Bazley's bounds for two charged anyons with statistics parameter 3/4 in a trap

Two anyons in a plane gain the phase exp(iπα), α = 3/4, on exchange, and their wavefunction vanishes at contact. They have H = ½(p₁² + p₂² + r₁² + r₂²) + V in oscillator units, with V = 1/r at distance r. E is the second level with relative angular momentum α and an unexcited centre of mass.

Bounds are rounded outwards (lower ones down, upper ones up). Gaps and other percentages come from the printed numbers.

Write the state as f(r) times the free r^(3/4) exp(−r²/4). On f, H = 11/4 + K + V, and means ⟨…⟩ have the weight r^(5/2) exp(−r²/2). Here Krᵏ = k rᵏ − k(k + 3/2) rᵏ⁻², so Kr² = −7 + 2r². ⟨Krᵏ⟩ = 0 and ⟨r⟩ = μ = √2 Γ(9/4)/Γ(7/4) ≈ 1.743416 give ⟨r⁻¹⟩ = (2/5)μ, ⟨r²⟩ = 7/2, ⟨r³⟩ = (9/2)μ, ⟨r⁴⟩ = 77/4 and ⟨r⁵⟩ = (117/4)μ.

K has eigenfunctions f₀ = 1 and f₁ = 1 − (2/7)r², at 0 and 2, and ⟨f₁²⟩ = ⟨1 − (4/7)r² + (4/49)r⁴⟩ = 1 − 2 + 11/7 = 4/7. If P projects on the first n, Schwarz's inequality gives Bazley's V ≥ P(PV⁻¹P)⁻¹P. K plus this smaller operator is an n × n matrix with all other levels untouched, so its levels are lower bounds. V⁻¹ = r needs
⟨f₀|r|f₀⟩ = ⟨r⟩ = μ
⟨f₀|r|f₁⟩ = ⟨r − (2/7)r³⟩ = μ − (9/7)μ = −(2/7)μ
⟨f₁|r|f₁⟩ = ⟨r − (4/7)r³ + (4/49)r⁵⟩ = μ − (18/7)μ + (117/49)μ = (40/49)μ.
Normalized, V⁻¹ ≈ [[1.743, −0.6589], [−0.6589, 2.491]], which is inverted before rounding.
For n = 2, inverting and adding K gives [[0.637, 0.169], [0.169, 2.446]], with second eigenvalue 1.5415 + √(0.9045² + 0.169²) ≈ 2.462 < 4, so E − 11/4 ≥ 2.461.

From above, ⟨1/r − (2/7)r⟩ = (2/5)μ − (2/7)μ = (4/35)μ and ⟨1/r − (4/7)r + (4/49)r³⟩ = (2/5)μ − (4/7)μ + (18/49)μ = (48/245)μ give the Ritz matrix [[0.697, 0.264], [0.264, 2.598]], with second eigenvalue 1.6475 + √(0.9505² + 0.264²) ≈ 2.634. Here are the bounds on E − 11/4, with gaps relative to V's shift of this level, about 0.576.
n | lower | upper | gap
2 | 2.461 | 2.634 | 30%
3 | 2.522 | 2.589 | 12%
4 | 2.542 | 2.583 | 7.1%
8 | 2.563 | 2.578 | 2.6%
16 | 2.5715 | 2.5768 | 0.92%
32 | 2.5744 | 2.5765 | 0.36%
The last step divides the gap by 0.92/0.36 ≈ 2.6 ≈ 2^1.4, and 95% of the rest is the lower bound's, measured from the middle of the final enclosure. Even functions miss the cusp f′(0)/f(0) = 2/5. Inner projections and Rayleigh–Ritz on 8 powers of r, odd ones included (30 ms), give 2.57638966803 ≤ E − 11/4 ≤ 2.57638966847. Altogether 5.32638966803 ≤ E ≤ 5.32638966847.